The zero-point energy of springs on an infinite diamond chain

Each site has a position x and a momentum p = −i∂/∂x. H is the sum of h over all shifts of the site numbers by multiples of 3. Enclose the ground-state energy per cell, e₀, for
  (a) 2h = p₁² + p₂² + p₃² + 3x₁² + x₂² + x₃² + 2(x₁ − x₂)² + 2(x₁ − x₃)² + 2(x₂ − x₃)² + (x₂ − x₄)² + (x₃ − x₄)²
  (b) 2h = p₁² + p₂² + p₃² + 2x₁² + 2x₂² + 2x₃² + 3(x₁ − x₂)² + 3(x₁ − x₃)² + (x₂ − x₃)² + (x₂ − x₄)² + (x₃ − x₄)²
  (c) 2h = p₁² + p₂² + p₃² + 4x₁² + x₂² + x₃² + (x₁ − x₂)² + (x₁ − x₃)² + 4(x₂ − x₃)² + 3(x₂ − x₄)² + 3(x₃ − x₄)²
  (d) 2h = p₁² + p₂² + p₃² + 4x₁² + 2x₂² + 2x₃² + (x₁ − x₂)² + (x₁ − x₃)² + (x₂ − x₃)² + (x₂ − x₄)² + (x₃ − x₄)²

Bounds are rounded outwards (lower ones down, upper ones up), and the rounded matrix W has its diagonal lowered where the proof needs it. Percentages come from the rounded numbers as printed.

(a) The potential is xᵀKx/2, with K = {K₁₁ = 9, K₁₂ = −2, K₁₃ = −2, K₂₂ = 6, K₂₃ = −2, K₂₄ = −1, K₃₃ = 6, K₃₄ = −1}, symmetric and periodic, with traces taken per cell. Dropping the springs gives e₀ ≥ 1 + √3/2 ≥ 1.8660, and a product of Gaussians gives e₀ ≤ ½Σ√Kᵢᵢ = 3/2 + √6 ≤ 3.9495. The exact answer is ½ tr √K, so let W be a rounded, symmetric √K. With A = ∇ + Wx and R = K − W², 2H = A†·A + ΣWᵢᵢ + xᵀRx. If R is diagonally dominant then R ⪰ 0, and ½ tr W is a lower bound. The energy of the state exp(−xᵀWx/2) exceeds that by ¼ tr(RW⁻¹), which is at most (tr R)/(4w) if W ⪰ w > 0.

Take W = {W₁₁ = 2.7, W₁₂ = −0.4, W₁₃ = −0.4, W₂₂ = 2.2, W₂₃ = −0.5, W₂₄ = −0.2, W₃₃ = 2.2, W₃₄ = −0.2}.
Then R = {R₁₁ = 1.31, R₁₂ = −0.24, R₁₃ = −0.24, R₁₄ = −0.16, R₂₂ = 0.71, R₂₄ = −0.12, R₂₅ = −0.08, R₂₆ = −0.08, R₃₃ = 0.71, R₃₄ = −0.12, R₃₅ = −0.08, R₃₆ = −0.08}, whose diagonal dominates by 0.27, 0.03, 0.03. So e₀ ≥ 3.55. Gershgorin's discs give w = 1.1, and e₀ ≤ 3.55 + 2.73/(4·1.1) = 367/88 ≤ 4.1705, which does not improve on the earlier upper bound.

Hence 3.55 ≤ e₀ ≤ 3.9495, a gap of 19% of the upper bound on what the springs add (3.9495 − 1.866 = 2.0835). Numerically (uncertified) e₀ ≈ 3.8185, so the lower bound has 67% of the slack.

(b) Now K = {K₁₁ = 10, K₁₂ = −3, K₁₃ = −3, K₂₂ = 7, K₂₃ = −1, K₂₄ = −1, K₃₃ = 7, K₃₄ = −1}. Without springs, e₀ ≥ 3√2/2 ≥ 2.1213, and a product of Gaussians gives e₀ ≤ ½Σ√Kᵢᵢ = √7 + √10/2 ≤ 4.2269.

Take W = {W₁₁ = 2.9, W₁₂ = −0.6, W₁₃ = −0.6, W₂₂ = 2.4, W₂₃ = −0.3, W₂₄ = −0.2, W₃₃ = 2.4, W₃₄ = −0.2}.
Then R = {R₁₁ = 0.79, R₁₄ = −0.24, R₂₂ = 0.75, R₂₃ = 0.04, R₂₅ = −0.12, R₂₆ = −0.12, R₃₃ = 0.75, R₃₅ = −0.12, R₃₆ = −0.12}, whose diagonal dominates by 0.31, 0.23, 0.23. So e₀ ≥ 3.85. Gershgorin's discs give w = 1.3, and e₀ ≤ 3.85 + 2.29/(4·1.3) = 2231/520 ≤ 4.2904, which does not improve on the earlier upper bound.

Hence 3.85 ≤ e₀ ≤ 4.2269, a gap of 18% of the upper bound on what the springs add (4.2269 − 2.1213 = 2.1056). Numerically e₀ ≈ 4.0863, so the lower bound has 63% of the slack.

(c) Now K = {K₁₁ = 12, K₁₂ = −1, K₁₃ = −1, K₂₂ = 9, K₂₃ = −4, K₂₄ = −3, K₃₃ = 9, K₃₄ = −3}. Without springs, e₀ ≥ 2, and a product of Gaussians gives e₀ ≤ ½Σ√Kᵢᵢ = 3 + √3 ≤ 4.7321.

Take W = {W₁₁ = 3.2, W₁₂ = −0.2, W₁₃ = −0.2, W₂₂ = 2.6, W₂₃ = −0.8, W₂₄ = −0.6, W₃₃ = 2.6, W₃₄ = −0.6}.
Then R = {R₁₁ = 0.96, R₁₄ = −0.24, R₂₂ = 1.2, R₂₃ = −0.24, R₂₅ = −0.12, R₂₆ = −0.12, R₃₃ = 1.2, R₃₅ = −0.12, R₃₆ = −0.12}, whose diagonal dominates by 0.48, 0.48, 0.48. So e₀ ≥ 4.2. Gershgorin's discs give w = 1, and e₀ ≤ 4.2 + 3.36/(4·1) = 5.04, which does not improve on the earlier upper bound.

Take W = {W₁₁ = 3.3, W₁₂ = −0.2, W₁₃ = −0.2, W₁₄ = −0.04, W₂₂ = 2.76, W₂₃ = −0.76, W₂₄ = −0.56, W₂₅ = −0.02, W₂₆ = −0.02, W₃₃ = 2.76, W₃₄ = −0.56, W₃₅ = −0.02, W₃₆ = −0.02}.
Then R = {R₁₁ = 0.3996, R₁₂ = 0.0152, R₁₃ = 0.0152, R₁₄ = 0.04, R₁₅ = −0.016, R₁₆ = −0.016, R₁₇ = −0.0016, R₂₂ = 0.4496, R₂₃ = −0.16, R₂₄ = −0.048, R₂₅ = −0.032, R₂₆ = −0.032, R₂₇ = −0.0448, R₂₈ = −0.0008, R₂₉ = −0.0008, R₃₃ = 0.4496, R₃₄ = −0.048, R₃₅ = −0.032, R₃₆ = −0.032, R₃₇ = −0.0448, R₃₈ = −0.0008, R₃₉ = −0.0008}, whose diagonal dominates by 0.0684, 0.0344, 0.0344. So e₀ ≥ 4.41. Gershgorin's discs give w = 1.16, and e₀ ≤ 4.41 + 1.2988/(4·1.16) ≤ 4.6900.

Hence 4.41 ≤ e₀ ≤ 4.6900, a gap of 10% of the upper bound on what the springs add (4.69 − 2 = 2.69). Numerically e₀ ≈ 4.5213, so the upper bound has 60% of the slack.

(d) Now K = {K₁₁ = 8, K₁₂ = −1, K₁₃ = −1, K₂₂ = 5, K₂₃ = −1, K₂₄ = −1, K₃₃ = 5, K₃₄ = −1}. Without springs, e₀ ≥ 1 + √2 ≥ 2.4142, and a product of Gaussians gives e₀ ≤ ½Σ√Kᵢᵢ = √2 + √5 ≤ 3.6503.

Take W = {W₁₁ = 2.6, W₁₂ = −0.2, W₁₃ = −0.2, W₂₂ = 2, W₂₃ = −0.2, W₂₄ = −0.2, W₃₃ = 2, W₃₄ = −0.2}.
Then R = {R₁₁ = 1.08, R₁₂ = −0.12, R₁₃ = −0.12, R₁₄ = −0.08, R₂₂ = 0.88, R₂₃ = −0.28, R₂₄ = −0.12, R₂₅ = −0.04, R₂₆ = −0.04, R₃₃ = 0.88, R₃₄ = −0.12, R₃₅ = −0.04, R₃₆ = −0.04}, whose diagonal dominates by 0.44, 0.2, 0.2. So e₀ ≥ 3.3. Gershgorin's discs give w = 1.4, and e₀ ≤ 3.3 + 2.84/(4·1.4) = 533/140 ≤ 3.8072, which does not improve on the earlier upper bound.

Take W = {W₁₁ = 2.7, W₁₂ = −0.2, W₁₃ = −0.2, W₂₂ = 2.1, W₂₃ = −0.25, W₂₄ = −0.2, W₃₃ = 2.1, W₃₄ = −0.2}.
Then R = {R₁₁ = 0.55, R₁₂ = −0.09, R₁₃ = −0.09, R₁₄ = −0.08, R₂₂ = 0.4475, R₂₃ = −0.03, R₂₄ = −0.09, R₂₅ = −0.04, R₂₆ = −0.04, R₃₃ = 0.4475, R₃₄ = −0.09, R₃₅ = −0.04, R₃₆ = −0.04}, whose diagonal dominates by 0.03, 0.0775, 0.0775. So e₀ ≥ 3.45. Gershgorin's discs give w = 1.45, and e₀ ≤ 3.45 + 1.445/(4·1.45) = 4291/1160 ≤ 3.6992, which does not improve on the earlier upper bound.

Hence 3.45 ≤ e₀ ≤ 3.6503, a gap of 16% of the upper bound on what the springs add (3.6503 − 2.4142 = 1.2361). Numerically e₀ ≈ 3.5999, so the lower bound has 75% of the slack.